A two-dimensional donor in a disc with a magnetic field, a flux line and a Neumann wall: local-energy bounds

In effective atomic units, H = ½(−i∇ + A)² − 1/r acts in the 2D continuum region r < 5, with ∂ψ/∂r = 0 at r = 5. The vector potential A_φ = 0.05r + (1/3)/r describes a uniform field B = 0.1 and a line of 1/3 flux quanta at the centre. States go as e^(imφ). The wave function is regular at r = 0. Bound E, the lowest level with m = 1, from both sides. Levels are counted within that sector.

Bounds are rounded outwards (lower ones down, upper ones up). Gaps come from the printed numbers.

Here ½(m/r + A_φ)² = (8/9)/r² + 1/15 + 0.00125r², so the kinetic energy has angular momentum 4/3.

Put r = 5x and write the radial function as r^(4/3) f(x). On 0 < x < 1,
  Hf = [−48x f″ − 176f′ − (480 − 160x − 75x³)f]/(2400x).
The boundary condition is f′(1) = −(4/3)f(1). If f > 0 inside, E lies between the extremes of the local energy e = Hf/f (Barta). For e to stay finite, f needs f′(0) = −(30/11)f(0) (the cusp).

For f = a₀ + a₁x + a₂x² that means 30a₀ + 11a₁ = 0 and 4a₀ + 7a₁ + 10a₂ = 0, so f = 55 − 150x + 83x². It has a zero between 0 and 3/4, since f(3/4) = −173/16, and gives no bound.

Degree 3 allows:
  f = 33 − 90x + 94x² − 34x³,
  f′ = −90 + 188x − 102x²,
  f″ = 188 − 204x,
  2400x·Hf = 6368x − 31776x² + 33835x³ − 12190x⁴ + 7050x⁵ − 2550x⁶,
  e = (6368 − 31776x + 33835x² − 12190x³ + 7050x⁴ − 2550x⁵)/(79200 − 216000x + 225600x² − 81600x³).
Expand both polynomials in x^j(1 − x)^(5 − j):
j | numerator | denominator | ratio
0 | 6368 | 79200 | 0.080
1 | 64 | 180000 | 4e-4
2 | −29589 | 153600 | −0.193
3 | −37661 | 91200 | −0.413
4 | −11089 | 45600 | −0.243
5 | 737 | 7200 | 0.102
The denominators are positive, so f has no other zero and e is a weighted mean of the ratios. Rows 3 and 5, rounded outwards, prove −0.413 ≤ E ≤ 0.103. Subdivision sharpens that to −0.210 ≤ E ≤ 0.103, with e least near x = 0.70.

Degree 5 does better:
  f = 33 − 90x + 120x² − 95x³ + 44x⁴ − 9x⁵,
  f′ = −90 + 240x − 285x² + 176x³ − 45x⁴,
  f″ = 240 − 570x + 528x² − 180x³,
  2400x·Hf = −5280x + 5520x² + 10955x³ − 26510x⁴ + 20360x⁵ − 8565x⁶ + 3300x⁷ − 675x⁸,
  e = (−1056 + 1104x + 2191x² − 5302x³ + 4072x⁴ − 1713x⁵ + 660x⁶ − 135x⁷)/(15840 − 43200x + 57600x² − 45600x³ + 21120x⁴ − 4320x⁵).
Expand both polynomials in x^j(1 − x)^(7 − j):
j | numerator | denominator | ratio
0 | −1056 | 15840 | −0.0667
1 | −6288 | 67680 | −0.0929
2 | −13361 | 131040 | −0.1020
3 | −14747 | 148800 | −0.0991
4 | −10106 | 105120 | −0.0961
5 | −5015 | 46080 | −0.1088
6 | −1571 | 12000 | −0.1309
7 | −179 | 1440 | −0.1243
Rows 6 and 0, rounded outwards, prove −0.1310 ≤ E ≤ −0.0666.

The next level in the sector is Δ ≈ 0.400 higher. Polynomials fitted to flatten e about a numerical solution's energy, checked exactly, give:
degree | lower | upper | gap/Δ | seconds
4 | −0.142 | −0.072 | 0.18 | 0.006
6 | −0.1101 | −0.1083 | 0.0045 | 0.01
8 | −0.109196 | −0.109171 | 6.3e-5 | 0.01
10 | −0.10918387 | −0.10918359 | 7.0e-7 | 0.02

At E ≈ −0.1092 the eigenfunction's series begins 1 − 2.73x + 3.86x² − 3.68x³ + 2.71x⁴ − 1.66x⁵, and f/33 begins 1 − 2.73x + 3.64x² − 2.88x³ + 1.33x⁴ − 0.273x⁵. The printed f of degree 5 has ⟨r⟩ ≈ 3.393, against 3.450 for the eigenfunction (both uncertified). Its bounds are 0.16 Δ apart, while its mean energy is only 7.6e-4 Δ above E (from unrounded values).

The sector's lowest level of H + g/r is concave in g, with slope ⟨1/r⟩. Local-energy bounds put it above −0.105865 at g = 0.01, above −0.112515 at g = −0.01 and below −0.109183 at g = 0. The two chords give 0.3318 ≤ ⟨1/r⟩ ≤ 0.3332.